29 free fermions in a polyomino of 13 squares

· · A B C
D E F G ·
H I J · ·
K L M · ·

A to M are unit squares. Spinless fermions fill the lowest 29 levels λₙ of the continuum −∇² in their union, which has hard walls. Bound each level and the total energy. Is Weyl's two-term formula a bound?

Bounds are rounded outwards (lower ones down, upper ones up). Gaps and percentages come from the printed numbers.

With area 13, the Li–Yau bound on the sum is 2π×29²/13 ≥ 406.4. Cutting the region into rectangles, and freeing each side that isn't entirely wall, lowers every level. A rectangle's levels are π² times the sum of (half-waves/length)² along x and y:

piece | size | hard on | levels/π²
ABC | 3×1 | left, right, top | (1/3)² + (1/2)² = 13/36; (2/3)² + (1/2)² = 25/36; 1 + (1/2)² = 5/4; (4/3)² + (1/2)² = 73/36; (1/3)² + (3/2)² = 85/36; (2/3)² + (3/2)² = 97/36; too high: (5/3)² + (1/2)² = 109/36
DEFHIJKLM | 3×3 | left, bottom | (1/6)² + (1/6)² = 1/18; (1/6)² + (1/2)² = 5/18; (1/2)² + (1/6)² = 5/18; (1/2)² + (1/2)² = 1/2; (1/6)² + (5/6)² = 13/18; (5/6)² + (1/6)² = 13/18; (1/2)² + (5/6)² = 17/18; (5/6)² + (1/2)² = 17/18; (1/6)² + (7/6)² = 25/18; (5/6)² + (5/6)² = 25/18; (7/6)² + (1/6)² = 25/18; (1/2)² + (7/6)² = 29/18; (7/6)² + (1/2)² = 29/18; (5/6)² + (7/6)² = 37/18; (7/6)² + (5/6)² = 37/18; (1/6)² + (3/2)² = 41/18; (3/2)² + (1/6)² = 41/18; (1/2)² + (3/2)² = 5/2; (3/2)² + (1/2)² = 5/2; (7/6)² + (7/6)² = 49/18; too high: (5/6)² + (3/2)² = 53/18
G | 1×1 | right, bottom | (1/2)² + (1/2)² = 1/2; (1/2)² + (3/2)² = 5/2; (3/2)² + (1/2)² = 5/2; too high: (3/2)² + (3/2)² = 9/2

Hard partitions raise every level:

piece | size | levels/π²
ABC | 3×1 | (1/3)² + 1 = 10/9; (2/3)² + 1 = 13/9; 1 + 1 = 2; (4/3)² + 1 = 25/9; (5/3)² + 1 = 34/9; (1/3)² + 2² = 37/9; too high: (2/3)² + 2² = 40/9
DEFHIJKLM | 3×3 | (1/3)² + (1/3)² = 2/9; (1/3)² + (2/3)² = 5/9; (2/3)² + (1/3)² = 5/9; (2/3)² + (2/3)² = 8/9; (1/3)² + 1 = 10/9; 1 + (1/3)² = 10/9; (2/3)² + 1 = 13/9; 1 + (2/3)² = 13/9; (1/3)² + (4/3)² = 17/9; (4/3)² + (1/3)² = 17/9; 1 + 1 = 2; (2/3)² + (4/3)² = 20/9; (4/3)² + (2/3)² = 20/9; 1 + (4/3)² = 25/9; (4/3)² + 1 = 25/9; (1/3)² + (5/3)² = 26/9; (5/3)² + (1/3)² = 26/9; (2/3)² + (5/3)² = 29/9; (5/3)² + (2/3)² = 29/9; (4/3)² + (4/3)² = 32/9; 1 + (5/3)² = 34/9; (5/3)² + 1 = 34/9; (1/3)² + 2² = 37/9; 2² + (1/3)² = 37/9; too high: (2/3)² + 2² = 40/9
G | 1×1 | 1 + 1 = 2; too high: 1 + 2² = 5

Crouzeix–Raviart levels μₙ on triangles of diameter at most h give 1/λₙ ≤ 1/μₙ + (0.1893h)² (Liu). This proves λ₃₂ ≥ 38.6, which lets the Lehmann–Goerisch method turn 31 piecewise polynomial Ritz functions into lower bounds. Level by level, there are four lower bounds and two upper ones:

n | ≥ cut | ≥ enclosing 5×4 box | ≥ Liu | ≥ Lehmann | ≤ Ritz | ≤ partitioned
1 | 0.54 | 1.01 | 2.10 | 2.1089 | 2.1090 | 2.20
2 | 2.74 | 2.19 | 4.01 | 4.0368 | 4.0369 | 5.49
3 | 2.74 | 2.86 | 5.46 | 5.4769 | 5.4770 | 5.49
4 | 3.56 | 4.04 | 5.75 | 5.7705 | 5.7706 | 8.78
5 | 4.93 | 4.16 | 8.35 | 8.4000 | 8.4001 | 10.97
6 | 4.93 | 5.94 | 10.08 | 10.1478 | 10.1479 | 10.97
7 | 6.85 | 6.02 | 10.73 | 10.8006 | 10.8007 | 10.97
8 | 7.12 | 6.93 | 11.46 | 11.5382 | 11.5383 | 14.26
9 | 7.12 | 7.13 | 12.13 | 12.2099 | 12.2100 | 14.26
10 | 9.32 | 8.78 | 13.87 | 13.9627 | 13.9628 | 14.26
11 | 9.32 | 9.10 | 14.18 | 14.2622 | 14.2623 | 18.65
12 | 12.33 | 10.26 | 16.60 | 16.7086 | 16.7087 | 18.65
13 | 13.70 | 10.48 | 18.10 | 18.2874 | 18.2875 | 19.74
14 | 13.70 | 11.44 | 18.62 | 18.7792 | 18.7793 | 19.74
15 | 13.70 | 11.86 | 19.60 | 19.7392 | 19.7393 | 19.74
16 | 15.90 | 12.33 | 20.74 | 20.9687 | 20.9689 | 21.94
17 | 15.90 | 13.42 | 21.06 | 21.2390 | 21.2391 | 21.94
18 | 20.01 | 14.82 | 22.92 | 23.1661 | 23.1663 | 27.42
19 | 20.28 | 15.42 | 23.78 | 24.0581 | 24.0583 | 27.42
20 | 20.28 | 15.81 | 25.31 | 25.5737 | 25.5740 | 27.42
21 | 22.48 | 16.18 | 27.21 | 27.4916 | 27.4922 | 28.52
22 | 22.48 | 16.67 | 27.82 | 28.1769 | 28.1773 | 28.52
23 | 23.30 | 17.00 | 27.96 | 28.3499 | 28.3502 | 31.81
24 | 24.67 | 18.97 | 29.14 | 29.4975 | 29.4982 | 31.81
25 | 24.67 | 19.73 | 30.09 | 30.5023 | 30.5031 | 35.10
26 | 24.67 | 19.76 | 31.66 | 32.0987 | 32.1000 | 37.29
27 | 24.67 | 19.96 | 33.23 | 33.6887 | 33.6905 | 37.29
28 | 26.59 | 21.73 | 34.65 | 35.0833 | 35.0884 | 37.29
29 | 26.86 | 21.81 | 35.09 | 35.6306 | 35.6358 | 40.58

Below, bracketing sums the cut and partitioned columns, and the finer Liu row and the last row sum theirs. The other rows are separate runs. Rows with a polynomial degree use Lehmann–Goerisch and Ritz, on meshes that are plain or graded towards the re-entrant corners. Liu's totals are compared with the last upper bound.

method | size | total ≥ | total ≤ | gap/upper | time
bracketing | 3 and 3 pieces | 425 | 629 | 32% | –
Liu, h = 0.35 | 588 edges | 488.4 | – | 14% | 0.1 s
Liu, h = 0.088 | 9840 edges | 561.7 | – | 1.1% | 2.7 s
degree 2 | 173 functions | no bound, as Ritz value 31 is 41.31 | 599.6 | – | 10 ms
degree 3 | 415 functions | 544 | 570 | 4.6% | 50 ms
degree 3, graded | 721 functions | 549 | 570 | 3.7% | 80 ms
degree 5, graded | 2951 functions | 567.754 | 567.773 | 0.0033% | 0.4 s

With perimeter 18, Weyl's (13λ − 18√λ)/(4π) = n − 1/2 gives 2.80, 4.33, 5.73, 7.06, 8.35, 9.61, 10.8, 12.1, 13.3, 14.4, 15.6, 16.8, 17.9, 19.1, 20.2, 21.4, 22.5, 23.6, 24.8, 25.9, 27.0, 28.1, 29.2, 30.3, 31.4, 32.5, 33.6, 34.7, 35.8. It is over 0.6% too high for n = 1, 2, 3, 4, 8, 9, 10, 11, 14, 15, 16, 17, 18, 19, 20, 23, 24, 25 and 26 and over 0.6% too low for n = 6, 13, 21 and 28, so it bounds the levels from neither side. Its total is 579.